Weighted clusters for the spin-1/2 Heisenberg model on the martini lattice with the short diagonals of its nonagons, J = (−1, 1, 1, 0.6)

Spins 1/2 sit on the infinite martini lattice with the short diagonals of its nonagons. Its 2D cell has four sites (A, B1 to B3), and B1(0,1) is B1 shifted by (0,1) cells. Each cell's 15 bonds form four symmetry classes:
class 1, J₁ = −1: B1–B2, B1–B3, B2–B3 (making triangles)
class 2, J₂ = 1: A–B1(0,1), A–B2(1,0), A–B3 (making three-arm stars)
class 3, J₃ = 1: B1–B2(1,−1), B1–B3(0,−1), B2–B3(−1,0) (short diagonals, making triangles)
class 4, J₄ = 0.6: A–B1, A–B1(1,0), A–B2, A–B2(0,1), A–B3(1,0), A–B3(0,1) (short diagonals, making a connected net)
H = Σ J Sᵢ·Sⱼ counts each bond once, with ħ = 1. Bound the ground-state energy per site, e.

Bounds are rounded outwards (lower ones down, upper ones up). Unless stated otherwise, gaps and percentages come from the printed numbers.

Let c₁, c₂, c₃, c₄ be the means of ⟨S·S⟩ over each class. Then e = −0.75 c₁ + 0.75 c₂ + 0.75 c₃ + 0.9 c₄. Adding angular momenta shows −c₁ ≥ −1/4 on a bond, 6c₄ ≥ −2 on a six-arm star (A, B1, B2, B1(1,0), B2(0,1), B3(1,0), B3(0,1)), 2c₂ + c₃ ≥ −3/4 on a triangle (A, B3, B1(0,1)) and 3c₃ ≥ −3/4 on a triangle (B1, B3(0,−1), B2(1,−1)). Multiplying by 0.75, 0.15, 0.375 and 0.125 and summing gives e ≥ −0.8625.

Any state bounds e from above. These repeat a unit along the given cell vectors, perhaps with commuting or disjoint gates on top, so that interval arithmetic can evaluate them on the infinite lattice.
optimized unit | repeated by | e ≤
16 unentangled spins | (2,−4) (1,0) | −0.4579
16 spins with 60 commuting gates exp(−iθSᶻSᶻ), one a bond, in local axes | (2,−4) (1,0) | −0.5487
one 16-site and one 8-site cluster | (3,−3) (1,1) | −0.5266
one 16-site cluster joined by four 4-site gates | (2,−4) (1,0) | −0.5512

For Anderson's cluster bound, spread one cell's total couplings, −3 for c₁, 3 for c₂, 3 for c₃ and 3.6 for c₄, over the matching terms in a cluster, to make an operator W. Averaged over its symmetry copies, ⟨W⟩ = 4e in the ground state, so e ≥ λ/4 for its lowest eigenvalue λ. The weights can be tuned, and other terms added with weights that cancel over equivalent places, since neither changes that average. These are five of 46 clusters tried with tuned weights, each the best trade-off of bound and simplicity in its size range, except V, picked as a weaker contrast:
I, A with five of its nine neighbours: A, B1(0,1), B3, B2(1,0), B2(0,1), B3(0,1)
II, A with seven of its nine neighbours: A, B1(0,1), B3, B2(1,0), B1, B1(1,0), B2, B3(1,0)
III, A with its nine neighbours: A, B3, B1(0,1), B2(1,0), B1, B2, B1(1,0), B2(0,1), B3(1,0), B3(0,1)
IV, A with its nine neighbours and two further sites: A, B1(0,1), B3, B2(1,0), B1, B1(1,0), B2, B3(1,0), B2(0,1), B3(0,1), A(0,−1), A(1,−1)
V, a tetrahedron with eight of its twelve neighbours and one further site: A, B3, B1(0,1), B2(1,0), B1, B1(1,0), B2, B3(1,0), A(0,−1), A(1,−1), B1(1,−1), A(1,0), A(−1,0)

The table has certified lower bounds on e, with the number of free weights in brackets. The gap is from a row's best bound to the best trial state's energy, relative to that energy's magnitude, 0.5512.
cluster | sites | bonds by class | equal weights | tuned weights | added pair terms | added four-site terms | gap | seconds
I | 6 | 3+3+3+2 | −0.8632 | −0.7594 (3) | none free | −0.7309 (4) | 33% | <0.1
II | 8 | 6+3+3+4 | −0.7486 | −0.6718 (5) | −0.6712 (7) | −0.6457 (27) | 17% | 0.2
III | 10 | 9+3+3+6 | −0.6776 | −0.6341 (1) | none free | none free | 15% | 0.2
IV | 12 | 9+5+3+10 | −0.7917 | −0.6318 (11) | −0.6279 (21) | not run | 14% | 0.8
V | 13 | 6+7+3+14 | −0.8783 | −0.6593 (12) | −0.6527 (25) | not run | 18% | 4
On IV, tuned weights close 66% of the gap from −0.7917 and added pair terms 1.6%. The 12 sites of IV beat the 13 of V by 0.0248.

Number the sites of IV from 1 to 12. Each row's terms share its weight evenly.
for | terms | equal weight | mean in a ground state of that W | tuned weight
c₁ | 2–9, 2–10 | −2/3 | 0.029 | −1.242
c₁ | 3–5, 4–6 | −2/3 | 0.203 | −1.333
c₁ | 3–7, 4–8 | −2/3 | 0.202 | −1.209
c₁ | 5–7, 6–8 | −2/3 | 0.243 | 0.521
c₁ | 9–10 | −1/3 | 0.250 | 0.263
c₂ | 1–2 | 0.6 | 0.119 | 0.981
c₂ | 1–3, 1–4 | 1.2 | −0.265 | 2.015
c₂ | 5–11, 6–12 | 1.2 | −0.516 | 0.004
c₃ | 2–3, 2–4 | 2 | −0.444 | 1.963
c₃ | 3–4 | 1 | 0.209 | 1.037
c₄ | 1–5, 1–6 | 0.72 | −0.260 | 1.097
c₄ | 1–7, 1–8 | 0.72 | −0.299 | 1.16
c₄ | 1–9, 1–10 | 0.72 | −0.277 | 1.134
c₄ | 3–11, 4–12 | 0.72 | −0.299 | 0.181
c₄ | 7–11, 8–12 | 0.72 | −0.377 | 0.028
Equal weights let c₃ be −0.444 on 2–3 but 0.209 on the equivalent 3–4. Tuning gives these two terms the weights 0.98 and 1.0, and both means become −0.187 in a mixture of the tuned W's lowest states. For total Sᶻ = 0, 1, 2, 3, 4, W's lowest levels are −2.5274, −2.5274, −2.5274, −2.5270, −2.4870, and no other sector goes below the least of them. With these rounded weights, interval Cholesky factorization proves W ≥ −2.5275, so e ≥ −0.6319. The table's −0.6318 comes from a separate certificate, with the weights tuned to seven decimals.

That optimum still tells apart operators that the lattice makes equivalent. Added terms equalize the sets (a), (b) and (c) in turn, each the best of up to four tried, using four of the ten further free weights.
set | added terms | mean just before its turn | weight
(a) | S·S on 1–11, 1–12 | 0.106 | 0.066
(a) | S·S on 11–12 | −0.141 | −0.066
(b) | S·S on 3–12, 4–11 | 0.0003 | 0.106
(b) | S·S on 5–12, 6–11 | −0.057 | −0.106
(c) | S·S on 5–8, 6–7 | 0.159 | −0.055
(c) | S·S on 5–9, 6–10 | 0.177 | 0.071
(c) | S·S on 7–10, 8–9 | 0.156 | −0.016
The 15 earlier weights are now −1.205, −1.273, −1.251, 0.487, 0.242, 0.974, 2.029, −0.003, 1.915, 1.085, 1.09, 1.052, 1.08, 0.339, 0.039. With this rounding, W ≥ −2.5132, so e ≥ −0.6283, a gain of 0.0036. With unrounded weights, the three steps bring 74%, 21% and 5% of the gain. The table's −0.6279 comes from a separate certificate, with all 21 free weights tuned to seven decimals.

The best lower bound is the table's entry for IV with added pair terms, whose certificate isn't printed. So −0.6279 ≤ e ≤ −0.5512, which is 0.0933 to 0.1700 below the unentangled state's −0.4579. Diagonalizing 20 sites with periods (2,−3) (1,1) gives an uncertified −0.5788.
uncertified mean | optimum of cluster IV | best trial state | difference × coefficient in e
c₁ | 0.1763 | 0.2108 | −0.0259
c₂ | −0.1610 | −0.2071 | −0.0346
c₃ | −0.1827 | −0.0508 | 0.0989
c₄ | −0.2643 | −0.2219 | 0.0382
The last column adds up to 0.0766, which differs from cluster IV's gap of 0.0767 owing to rounding.

Retuning cluster IV, without added terms, at other values of J₃ gives these bounds, beside its uncertified means:
J₃ | e ≥ | c₁ | c₂ | c₃ | c₄
0.25 | −0.6493 | 0.25 | −0.33 | 0.25 | −0.29
0.5 | −0.6026 | 0.25 | −0.33 | 0.25 | −0.29
0.75 | −0.6014 | 0.20 | −0.18 | −0.13 | −0.27
1.25 | −0.6697 | 0.15 | −0.15 | −0.21 | −0.27
1.5 | −0.7110 | 0.14 | −0.14 | −0.23 | −0.27
2 | −0.7982 | 0.13 | −0.14 | −0.24 | −0.27
Used as a trial state at another J₃, the original ground state has energy e + (0.75 c₃)(J₃ − 1), which can't be below that row's bound. Since e ≤ −0.5512, J₃ = 2 gives c₃ ≥ (−0.7982 + 0.5512)/0.75 ≥ −0.330 and J₃ = 0.5 gives c₃ ≤ (−0.6026 + 0.5512)/(−0.375) ≤ 0.138.